Bounds on the spin states of a dimer of e_g ions with three electrons

The cluster has four orbitals and three electrons, with model parameters in eV:
- ions A and B: orbitals z² and x²−y² at ε = 0, with x²−y² raised by 0.5; U = 4, J = 0.8
Each atom has Σ εᵢnᵢ + U Σ nᵢ↑nᵢ↓, plus Kanamori's (U − 5J/2)nᵢnⱼ − 2J Sᵢ·Sⱼ + J(c†ᵢ↑c†ᵢ↓cⱼ↓cⱼ↑ + h.c.) for each pair of its orbitals. The hopping −t Σσ (c†ᵢσ cⱼσ + h.c.) has t = 0.2 for A(z²)–B(z²); t = 0.1 for A(x²−y²)–B(x²−y²).

E(S) is this finite model's lowest energy with total spin S, measured from 2.1 eV, the rounded minimum without hopping. Which spin is lowest, and how much of the Hilbert space does a proof need?

Bounds are rounded outwards (lower ones down, upper ones up, after a tiny safety margin that can shift even round values). Unless stated otherwise, differences and percentages come from the printed numbers, and those marked ≤ are rounded up.

Write n(s) for an atom with n electrons and spin s. The atomic multiplets used below are
- A and B: 0(0) at 0; 1(1/2) at 0 and 0.5; 2(1) at 2.1; 2(0) at 3.557, 3.7 and 5.443; 3(1/2) at 8.5

Sort the states of spin S into classes by the multiplet on each atom, merging classes that differ by a symmetry of the bond pattern. If a state's parts have lengths xₖ, then ⟨H⟩ ≥ Σ fₖxₖ² − 2Σ τₖₗxₖxₗ, where fₖ is class k's atomic energy and τₖₗ, for l < k, is the norm of the hopping between two classes. So this comparison matrix's lowest eigenvalue bounds E(S) from below. H also conserves the parity of the electron count in each of {A(z²), B(z²)} and {A(x²−y²), B(x²−y²)}, so each parity sector can have its own matrix, and E(S) is at least the least of their bounds. Numerically a lowest state lies in (even, odd) for S = 1/2 and 3/2. There the matrix has five classes for S = 1/2 and one class for S = 3/2. Hopping within a class lowers f by the amount shown.

class | A B | f | τ to earlier rows, S = 1/2 | τ to earlier rows, S = 3/2 | x² at the bound, S = 3/2 | true weight
1 | 2(1) 1(1/2) | 0 | 0.0500 within | 0.100 within | 1.000 | 1.000
2 | 2(0) 1(1/2) | 1.6 | 0.0866 to 1, 0.0500 within | no such state | – | –
3 | 2(0) 1(1/2) | 1.957 | 0.214 to 1, 0.124 to 2, 0.0235 within | no such state | – | –
4 | 2(0) 1(1/2) | 3.843 | 0.119 to 1, 0.0686 to 2, 0.0424 to 3, 0.0765 within | no such state | – | –
5 | 3(1/2) 0(0) | 6.4 | 0.245 to 1, 0.141 to 2, 0.0875 to 3, 0.0485 to 4 | no such state | – | –

With their entries unrounded, the matrices' lowest eigenvalues are at least −0.09379 and −0.10001. Next, keep all states below a cut in f. Alone they give an upper bound. Keeping their coupling to the rest, whose own block is replaced by floors from its comparison matrix, gives a lower bound. For S = 3/2 the cuts keep 4, 4 and 4 of 4 states. The last row is a verified diagonalization, and the others took 0.07 s in all.

method | E(1/2) | E(3/2)
classes by charge alone | ≥ −0.0959 | ≥ −0.1001
classes by multiplet | ≥ −0.0938 | ≥ −0.1001
classes by multiplet and parity | ≥ −0.0938 | ≥ −0.1001
cut at 1 eV | [−0.0938, −0.0499] | [−0.1001, −0.0999]
cut at 3 eV | [−0.0929, −0.0780] | [−0.1001, −0.0999]
cut at 6 eV | [−0.0927, −0.0820] | [−0.1001, −0.0999]
all states | [−0.09265, −0.09264] | [−0.10001, −0.09999]

For S = 3/2 the multiplet bound in the sector shown is tight to 10⁻⁶ eV before rounding. The ground state is a quartet, and the doublet is 7.34 to 7.37 meV higher. Given its upper bound, the rows down to classes by charge alone already exclude the other spin shown.

With every hopping scaled, the bound by multiplet and parity and a numerical eigenvector give these brackets.

factor | E(1/2) | E(3/2) | width/|E(3/2)|
0.25 | [−0.01513, −0.01510] | [−0.02501, −0.02499] | ≤0.09%
0.5 | [−0.03566, −0.03551] | [−0.05001, −0.04999] | ≤0.05%
1.5 | [−0.1754, −0.1714] | [−0.15001, −0.14999] | ≤0.02%
2 | [−0.2801, −0.2710] | [−0.20001, −0.19999] | ≤0.02%